Charge transfer with five strictly correlated electrons on 11 sites of a triangular lattice

A finite lattice model has five electrons, at most one per site. Along two unit vectors at 60°, the sites are A (3,0), B (4,0), C (5,0), D (3,1), E (4,1), F (1,2), G (2,2), H (3,2), J (0,3), K (1,3), L (3,3):

     A B C
      D E
   F G H
  J K   L

The Coulomb pair energy 120/r is rounded to w = 120, 69, 60, 45, 40, 35, 33, 28 at squared distances r² = 1, 3, 4, 7, 9, 12, 13, 19. For 0 ≤ x ≤ 0.9 the mean occupations are ρ = A 1 − x, B 1 − x, C 0.5, D 0.7, E 0.6, F 0.1 + x, G 0.3, H 0.4, J 0.1, K 0.1 + x, L 0.2. A plan is a mixture of configurations (lists of occupied sites) with these means, and V(x) is the least mean repulsion of any plan.

The pair energies are
    B   C   D   E  F   G   H   J   K   L
A 120  60 120  69 60  69  60  40  45  40
B     120 120 120 45  60  69  33  40  45
C          69 120 35  45  60  28  33  45
D             120 69 120 120  45  60  60
E                 45  69 120  35  45  69
F                    120  60 120 120  45
G                        120  69 120  69
H                             45  69 120
J                                120  40
K                                     60

Lower bounds. For a potential u on the sites, let c be the least of repulsion minus summed u over the 462 configurations. Averaging over a plan gives V(x) ≥ c + Σ u_i ρ_i(x), a line of slope u_F + u_K − u_A − u_B. Each u below is optimal at the stated x, and a configuration that attains c is in brackets.
1. At x = 0, u = (217, 289, 168, 295, 244, 66, 157, 172, 0, 37, 46) has c = 903 − 1126 = −223 (ABCDG) and Σuρ = 1078.3 − 403x, so V ≥ 855.3 − 403x.
2. At x = 0.9, u = (33, 55, 23, 132, 120, 167, 168, 99, 86, 154, 0) has c = 762 − 642 = 120 (AEFGK) and Σuρ = 394.6 + 233x, so V ≥ 514.6 + 233x.
3. Lines 1 and 2 cross at x ≈ 0.54, where u = (89, 121, 53, 185, 147, 88, 143, 126, 0, 71, 16) has c = 713 − 541 = 172 (ACDFH) and Σuρ = 566.6 − 51x, so V ≥ 738.6 − 51x.
4. Lines 1 and 3 cross at x ≈ 0.33, where u = (184, 238, 120, 268, 205, 90, 166, 160, 0, 73, 46) has c = 859 − 968 = −109 (ABDEK) and Σuρ = 931.9 − 259x, so V ≥ 822.9 − 259x.
5. Lines 2 and 3 cross at x ≈ 0.79, where u = (60, 91, 23, 159, 120, 101, 159, 99, 15, 98, 0) has c = 675 − 460 = 215 (ACEGK) and Σuρ = 454.5 + 48x, so V ≥ 669.5 + 48x.
6. Lines 1 and 4 cross at x ≈ 0.23, where u = (217, 271, 153, 295, 229, 66, 160, 175, 0, 40, 46) has c = 903 − 1096 = −193 (ABCDG) and Σuρ = 1046.2 − 382x, so V ≥ 853.2 − 382x.
7. Lines 3 and 4 cross at x ≈ 0.41, where u = (114, 168, 86, 198, 171, 90, 147, 141, 0, 73, 27) has c = 768 − 684 = 84 (ABEFH) and Σuρ = 688.4 − 119x, so V ≥ 772.4 − 119x.
8. Lines 3 and 5 cross at x ≈ 0.70, where u = (87, 119, 51, 183, 145, 86, 141, 124, 0, 71, 16) has c = 603 − 423 = 180 (ACDFL) and Σuρ = 557.4 − 49x, so V ≥ 737.4 − 49x.
9. Lines 2 and 5 cross at x ≈ 0.84, where u = (60, 82, 23, 159, 120, 125, 168, 99, 44, 112, 0) has c = 753 − 576 = 177 (ADEFK) and Σuρ = 454.9 + 95x, so V ≥ 631.9 + 95x.
10. Lines 4 and 6 cross at x ≈ 0.25, where u = (208, 262, 144, 286, 223, 66, 160, 178, 0, 49, 46) has c = 689 − 858 = −169 (ABCFH) and Σuρ = 1015.9 − 355x, so V ≥ 846.9 − 355x.
11. Lines 4 and 7 cross at x ≈ 0.36, where u = (129, 183, 101, 213, 186, 90, 147, 141, 0, 73, 27) has c = 768 − 729 = 39 (ABEFH) and Σuρ = 745.4 − 149x, so V ≥ 784.4 − 149x.
12. Lines 3 and 7 cross at x ≈ 0.50, where u = (110, 164, 84, 194, 169, 88, 143, 139, 0, 71, 25) has c = 768 − 670 = 98 (ABEFH) and Σuρ = 672.6 − 115x, so V ≥ 770.6 − 115x.

Upper bounds. At both ends, and wherever the highest line changes, a plan attains it:
x = 0: 0.4 ABCDH + 0.2 ABEGL + 0.1 ABCEG + 0.1 ABDEF + 0.1 ABDEJ + 0.1 ABDEK costs 0.4·918 + 0.2·730 + 0.1·852 + 0.1·888 + 0.1·822 + 0.1·859 = 855.3.
Lines 1 and 6, x = 2.1/21 = 0.1: 0.3 ABCDH + 0.2 ABDEK + 0.2 ABEGL + 0.1 ABEGJ + 0.1 ACDEF + 0.1 BCDFH costs 0.3·918 + 0.2·859 + 0.2·730 + 0.1·684 + 0.1·767 + 0.1·767 = 815.
Lines 6 and 10, x = 6.3/27 = 7/30: 7/30 ABDEK + 7/30 BCDFH + 0.2 ABEGL + 0.1 ACDEK + 0.1 ACDFH + 1/15 ABEGJ + 1/30 ABCGH + 1/30 ACDHJ costs (7/30)·859 + (7/30)·767 + 0.2·730 + 0.1·741 + 0.1·713 + (1/15)·684 + (1/30)·783 + (1/30)·647 = 11461/15.
Lines 10 and 4, x = 24/96 = 0.25: 0.25 BCDFH + 0.2 ABDEK + 0.2 ABEGL + 0.1 ABEGJ + 0.1 ACDEK + 0.1 ACDFH + 0.05 ACDHK costs 0.25·767 + 0.2·859 + 0.2·730 + 0.1·684 + 0.1·741 + 0.1·713 + 0.05·696 = 758.15.
Lines 4 and 11, x = 38.5/110 = 0.35: 0.2 ABEGK + 0.2 BDEFL + 0.15 ACDHK + 0.15 BCDFH + 0.1 ABEGJ + 0.1 ACDEK + 0.1 ACDFH costs 0.2·757 + 0.2·738 + 0.15·696 + 0.15·767 + 0.1·684 + 0.1·741 + 0.1·713 = 732.25.
Lines 11 and 7, x = 12/30 = 0.4: 0.3 ACDHK + 0.2 BDEFL + 0.1 ABEGJ + 0.1 ABEGK + 0.1 ACEFG + 0.1 BCDFH + 0.1 BDEFK costs 0.3·696 + 0.2·738 + 0.1·684 + 0.1·757 + 0.1·692 + 0.1·767 + 0.1·784 = 724.8.
Lines 7 and 12, x = 1.8/4 = 0.45: 0.35 ACDHK + 0.2 BDEFK + 0.1 ABEGJ + 0.1 ACEFG + 0.1 BDEFL + 0.1 BEFGL + 0.05 BCDFH costs 0.35·696 + 0.2·784 + 0.1·684 + 0.1·692 + 0.1·738 + 0.1·687 + 0.05·767 = 718.85.
Lines 12 and 3, x = 32/64 = 0.5: 0.3 ACDHK + 0.3 BDEFK + 0.2 BEFGL + 0.1 ACDFH + 0.1 ACEGJ costs 0.3·696 + 0.3·784 + 0.2·687 + 0.1·713 + 0.1·604 = 713.1.
Lines 3 and 8, x = 1.2/2 = 0.6: 0.3 BDEFK + 0.2 ACDHK + 0.2 CDFHK + 0.1 ACEGJ + 0.1 AEFGL + 0.1 BEFGL costs 0.3·784 + 0.2·696 + 0.2·695 + 0.1·604 + 0.1·655 + 0.1·687 = 708.
Lines 8 and 5, x = 67.9/97 = 0.7: 0.4 CDFHK + 0.3 BDEFK + 0.1 ACEGK + 0.1 AEFGL + 0.1 AEGJL costs 0.4·695 + 0.3·784 + 0.1·675 + 0.1·655 + 0.1·569 = 703.1.
Lines 5 and 9, x = 37.6/47 = 0.8: 0.4 CDFHK + 0.2 BEFGK + 0.1 ADEFK + 0.1 AEGJL + 0.1 CDEFK + 0.1 DEFKL costs 0.4·695 + 0.2·784 + 0.1·753 + 0.1·569 + 0.1·716 + 0.1·693 = 707.9.
Lines 9 and 2, x = 117.3/138 = 0.85: 0.4 CDFHK + 0.2 DEFKL + 0.1 AEFGK + 0.1 BEFGK + 0.1 CDEFK + 0.05 AEGJK + 0.05 BEFGJ costs 0.4·695 + 0.2·693 + 0.1·762 + 0.1·784 + 0.1·716 + 0.05·681 + 0.05·716 = 712.65.
x = 0.9: 0.4 CDFHK + 0.2 DEFKL + 0.1 AEFGK + 0.1 BEFGK + 0.1 CEFGK + 0.1 DEFJK costs 0.4·695 + 0.2·693 + 0.1·762 + 0.1·784 + 0.1·752 + 0.1·779 = 724.3.
Mixing neighbouring plans attains it in between, so V is exact throughout. Its greatest sag below its end-to-end chord is 72.28, and relative to that the largest gap was 99.42% with 2 lines, 21% with 3, 12% with 4, 8.6% with 5 or 6, 2.4% with 7 or 8, 1.6% with 9 or 10 and 0.26% with 11.

At a kink two potentials are optimal, so their difference stops a combination of counts n from fluctuating:
x | slope | in every optimal plan
0.1 | −403 → −382 | n(GHK) − 5n(CE) − 6n(B) = −10, and also n(BCE) = 2
7/30 | −382 → −355 | 6n(K) + 4n(H) + 3n(FGJL) + n(E) = 7
0.25 | −355 → −259 | 8n(FK) + 5n(G) + 4n(JL) + n(DEH) = 10, and also n(ABC) = 2
0.35 | −259 → −149 | 19n(FJK) − 36n(ABD) = −53
0.4 | −149 → −119 | n(ABCDE) = 3
0.45 | −119 → −115 | n(J) − n(ABDG) = −2
0.5 | −115 → −51 | 43n(B) + 31n(C) + 22n(E) + 21n(A) + 13n(H) + 9n(DL) = 74, and also n(AB) = 1
0.6 | −51 → −49 | n(JKL) = 1
0.7 | −49 → 48 | 55n(K) + 46n(G) + 43n(FJ) + 12n(L) + 4n(D) + 3n(EH) + n(A) = 105, and also n(AD) = 1
0.8 | 48 → 95 | 29n(J) + 24n(F) + 14n(K) + 9n(G) − 9n(B) = 38, and also n(FJ) = 1
0.85 | 95 → 233 | 14n(FJK) − 9n(ABD) = 19
For any bias b between 95 and 233, V(x) − bx is least at x = 0.85.